Proving Temple's hypothesis for ¹A′, ³A′ and ³A″ in LiHeH⁴⁺ (isosceles triangle with apex angle 90°, R = 2 bohr)

Two electrons move in the continuum around fixed nuclei: Li and H are each a distance R from He, at an angle of 90°, where R = 2. In atomic units Ĥ = h₁ + h₂ + 1/r₁₂, with h = −∇²/2 − 3/r_Li − 2/r_He − 1/r_H. Energies omit the nuclear repulsion, 2/2 + 6/2 + 3/2.828 ≈ 5.061. The point group is Cs, with Li at (1.05, 0, 0), He at (−0.84, −0.63, 0) and H at (−1.48, 1.26, 0). In each of the sectors ¹A′ (totally symmetric), ³A′ and ³A″ (transforming like z), the levels are E₀ ≤ E₁ ≤ …, with each multiplet counted once. How much repulsion must a bound on E₁ keep for Temple's inequality to bound E₀?

Bounds are rounded outwards (lower ones and ρ down, upper ones up). Gaps and widths come from the printed numbers, and the gaps are rounded up.

For a normalized ψ of K symmetrized correlated Gaussians, λ = ⟨Ĥ⟩ is an upper bound and r = (Ĥ − λ)ψ is the residual. If λ < ρ ≤ E₁, then (Ĥ − E₀)(Ĥ − ρ) ≥ 0, which gives Temple's E₀ ≥ λ − ‖r‖²/(ρ − λ). Even with half its kinetic energy, h is certified to stay above −11.9. So with T the electrons' kinetic energy and any s > 0, Ĥ + c ≥ (T + s)/2 for c = 23.8 + s/2. Dividing the product by Ĥ + c discounts the residual's short wavelengths, and gives the weighted bound E₀ ≥ λ − μ(ρ + c)/(ρ − λ) for a certified μ ≥ 2⟨r|(T + s)⁻¹|r⟩. Both norms are rounded up far enough to cover the rounding of λ.

The states of h below −1.08 are counted by the eigenvalues above 1 of its Birman–Schwinger kernel. Expanding that in 1950 Sturmians, with a bound on the rest, shows that eigenvalue number 22 is at most 0.976, so there are only 21: 15×a′ + 6×a″. Gaussian orbitals |i⟩ approximate those, and 4×a″ + 10×a′ more, marked °, allow for correlation. Bounds on their residuals prove h ≥ Σ eᵢ|i⟩⟨i| − 1.08(1 − P), where P projects on all 35. These are the main ones used below, with their radius about the centre of charge, their mean inverse distance from each kind of centre (which shows where they sit) and their e:

orbital | √⟨r²⟩ | ⟨1/r_Li⟩ | ⟨1/r_He⟩ | ⟨1/r_H⟩ | e
1a′ | 1.17 | 2.98 | 0.51 | 0.36 | −5.877
2a′ | 1.24 | 0.59 | 1.97 | 0.52 | −4.025
3a′ | 1.72 | 0.59 | 0.66 | 0.83 | −2.641
1a″ | 1.70 | 0.75 | 0.57 | 0.39 | −2.448
4a′ | 1.6 | 0.85 | 0.84 | 0.43 | −2.320
5a′ | 2.1 | 0.66 | 0.51 | 0.70 | −2.178
2a″ | 2.2 | 0.56 | 0.58 | 0.42 | −1.820
7a′ | 2.6 | 0.46 | 0.62 | 0.35 | −1.728
3a″ | 2.5 | 0.43 | 0.44 | 0.42 | −1.554
9a′ | 3.1 | 0.39 | 0.41 | 0.39 | −1.398
4a″ | 3.4 | 0.40 | 0.36 | 0.28 | −1.324
10a′ | 3.1 | 0.44 | 0.43 | 0.43 | −1.305
5a″ | 3.2 | 0.38 | 0.37 | 0.36 | −1.143
7a″° | 2.1 | 0.74 | 0.87 | 0.39 | −0.950
18a′° | 2.6 | 0.62 | 0.71 | 0.43 | −0.632
19a′° | 2.5 | 1.11 | 0.91 | 0.41 | −0.447
10a″° | 2.0 | 1.09 | 0.66 | 0.37 | −0.231

Without repulsion a configuration has its bare energy, the sum of its e. A state with an electron outside P is only known to lie above −5.877 − 1.08 = −6.957, a ceiling on every bound from these orbitals. Bazley's projection restores part of the repulsion: by Cauchy–Schwarz, 1/r₁₂ is at least the operator that is (Q r₁₂ Q)⁻¹ on a set Q of configurations and 0 elsewhere, so that replacement lowers every level. A bound is set either by an eigenvalue of the matrix inside Q or by something left outside. Q starts from the lowest two configurations. Each later step adds the lowest one outside if that holds the bound down, and otherwise the one that gains most at that step. The first few give a certificate: with their bare energies D on a diagonal and a rounded matrix M ≥ Q r₁₂ Q, completing squares in D + M⁻¹ − x leaves as many negative ones as there are eigenvalues below x. That is done with the exact M⁻¹ and shown rounded, without terms under 0.0005, and rounding M and x can leave it a little below the table's row for the same configurations. The conclusions use each table's last row, and not these short certificates. Each table also shows how far below λ the two bounds on E₀ fall with that ρ, rounded up.

¹A′ has 25·26/2 (a′⊗a′) + 10·11/2 (a″⊗a″) = 380 configurations. With K = 256 (45 s), λ = −10.0569949, ‖r‖² = 0.308, s = 5, c = 26.3 and μ = 2.44×10⁻⁶.

added to Q | its bare energy | ρ set by | ρ | ρ − λ | Temple gap | weighted gap
nothing |  | 1a′ 2a′ | −9.902 | 0.1549949 | 1.99 | 0.0002582
(1a′)² | −5.877 − 5.877 = −11.754 | 1a′ 2a′ | −9.902 | 0.1549949 | 1.99 | 0.0002582
1a′ 2a′ | −5.877 − 4.025 = −9.902 | Q's matrix | −9.380 | 0.6769949 | 0.455 | 0.0000610
1a′ 4a′ | −5.877 − 2.320 = −8.197 | Q's matrix | −9.361 | 0.6959949 | 0.443 | 0.0000594
1a′ 7a′ | −5.877 − 1.728 = −7.605 | Q's matrix | −9.358 | 0.6989949 | 0.441 | 0.0000592
1a′ 10a′ | −5.877 − 1.305 = −7.182 | Q's matrix | −9.355 | 0.7019949 | 0.439 | 0.0000589
1a′ 19a′° | −5.877 − 0.447 = −6.324 | Q's matrix | −9.351 | 0.7059949 | 0.437 | 0.0000586
all 380 |  | Q's matrix | −9.321 | 0.7359949 | 0.419 | 0.0000563

Dropping the repulsion already gives ρ > λ. For the first three, with x = −9.362:

rows of M | rows of M⁻¹, to four decimals | diagonal of D + M⁻¹ − x
0.740  −0.143  −0.107 | 1.3909  0.1213  0.1111 | −1.0011
−0.143  1.979  −0.370 | 0.1213  0.5368  0.1214 | −0.0032
−0.107  −0.370  1.743 | 0.1111  0.1214  0.6063 | 1.7713

The quadratic form is about 1.771(v₃ + 0.063v₁ + 0.069v₂)² − 1.008(v₁ − 0.113v₂)² + 0.0013v₂². Outside Q nothing is below 1a′ 3a′ at −8.518, so E₁ ≥ −9.362, against the table's −9.361.

³A′ has 25·24/2 (a′⊗a′) + 10·9/2 (a″⊗a″) = 345 configurations. With K = 256 (41 s), λ = −9.3611886, ‖r‖² = 0.275, s = 5, c = 26.3 and μ = 3.25×10⁻⁶.

added to Q | its bare energy | ρ set by | ρ | ρ − λ | Temple gap | weighted gap
nothing |  | 1a′ 3a′ | −8.518 | 0.8431886 | 0.327 | 0.0000686
1a′ 2a′ | −5.877 − 4.025 = −9.902 | 1a′ 3a′ | −8.518 | 0.8431886 | 0.327 | 0.0000686
1a′ 3a′ | −5.877 − 2.641 = −8.518 | 1a′ 4a′ | −8.197 | 1.1641886 | 0.237 | 0.0000506
1a′ 4a′ | −5.877 − 2.320 = −8.197 | 1a′ 5a′ | −8.055 | 1.3061886 | 0.211 | 0.0000454
1a′ 5a′ | −5.877 − 2.178 = −8.055 | Q's matrix | −8.052 | 1.3091886 | 0.211 | 0.0000453
1a′ 9a′ | −5.877 − 1.398 = −7.275 | Q's matrix | −8.047 | 1.3141886 | 0.210 | 0.0000452
1a′ 18a′° | −5.877 − 0.632 = −6.509 | Q's matrix | −8.043 | 1.3181886 | 0.209 | 0.0000451
all 345 |  | Q's matrix | −8.029 | 1.3321886 | 0.207 | 0.0000446

Dropping the repulsion already gives ρ > λ. For the first three, with x = −8.053:

rows of M | rows of M⁻¹, to four decimals | diagonal of D + M⁻¹ − x
2.024  −0.002  −0.314 | 0.5076  −0.0027  0.0873 | −1.3414
−0.002  2.144  0.079 | −0.0027  0.4672  −0.0207 | 0.0022
−0.314  0.079  1.828 | 0.0873  −0.0207  0.5629 | 0.4189

The quadratic form is about −1.341(v₁ + 0.002v₂ − 0.065v₃)² + 0.425(v₃ − 0.049v₂)² + 0.0012v₂². Outside Q nothing is below 1a′ 5a′ at −8.055, so E₁ ≥ −8.055.

³A″ has 25·10 (a′⊗a″) = 250 configurations. With K = 256 (60 s), λ = −7.69773, ‖r‖² = 0.345, s = 5, c = 26.3 and μ = 3.02×10⁻⁵.

added to Q | its bare energy | ρ set by | ρ | ρ − λ | Temple gap | weighted gap
nothing |  | 1a′ 2a″ | −7.697 | 0.00073 | 473 | 0.76961
1a′ 1a″ | −5.877 − 2.448 = −8.325 | 1a′ 2a″ | −7.697 | 0.00073 | 473 | 0.76961
1a′ 2a″ | −5.877 − 1.820 = −7.697 | 1a′ 3a″ | −7.431 | 0.26673 | 1.30 | 0.00214
1a′ 3a″ | −5.877 − 1.554 = −7.431 | Q's matrix | −7.238 | 0.45973 | 0.751 | 0.00126
1a′ 7a″° | −5.877 − 0.950 = −6.827 | Q's matrix | −7.228 | 0.46973 | 0.735 | 0.00123
1a′ 5a″ | −5.877 − 1.143 = −7.020 | Q's matrix | −7.221 | 0.47673 | 0.724 | 0.00121
1a′ 10a″° | −5.877 − 0.231 = −6.108 | Q's matrix | −7.214 | 0.48373 | 0.714 | 0.00120
all 250 |  | Q's matrix | −7.200 | 0.49773 | 0.694 | 0.00116

Dropping the repulsion already gives ρ > λ. For the first three, with x = −7.239:

rows of M | rows of M⁻¹, to four decimals | diagonal of D + M⁻¹ − x
1.760  −0.401  0.050 | 0.5912  0.0999  −0.0084 | −0.4948
−0.401  2.367  −0.073 | 0.0999  0.4397  0.0102 | −0.0183
0.050  −0.073  2.655 | −0.0084  0.0102  0.3771 | 0.1851

The quadratic form is about −0.495(v₁ − 0.202v₂ + 0.017v₃)² + 0.185(v₃ + 0.046v₂)² + 0.0015v₂². Outside Q nothing is below 1a′ 4a″ at −7.201, so E₁ ≥ −7.239, against the table's −7.238.

Below, E₀ is enclosed by λ and the smallest gap. Separate Ritz calculations bound E₁ from above. The width of E₀'s enclosure is given relative to the ionization energy (the ion's ground energy, from a separate trial function, less this level's upper bound: −5.866 + 10.056 = 4.190 for ¹A′, −5.866 + 9.361 = 3.495 for ³A′, −5.866 + 7.697 = 1.831 for ³A″).

sector | leading configurations of E₀ → E₁ (uncertified) | E₀ | width | E₁ | E₁ − E₀
¹A′ | (1a′)² (92%) → 1a′ 2a′ (93%) | [−10.0570512, −10.0569949] | 0.0013% | [−9.321, −9.285] | [0.735, 0.773]
³A′ | 1a′ 2a′ (over 99%) → 1a′ 3a′ (91%) | [−9.3612332, −9.3611886] | 0.0013% | [−8.029, −8.010] | [1.332, 1.352]
³A″ | 1a′ 1a″ (92%) → 1a′ 2a″ (89%) | [−7.69889, −7.69773] | 0.063% | [−7.2, −7.164] | [0.497, 0.535]

The second Ritz value of ψ's Gaussians, −7.988 in ³A′, is above E₁ and would be a false ρ. The lowest triplet is ³A′, as the same methods give ³A″ ≥ −7.69889.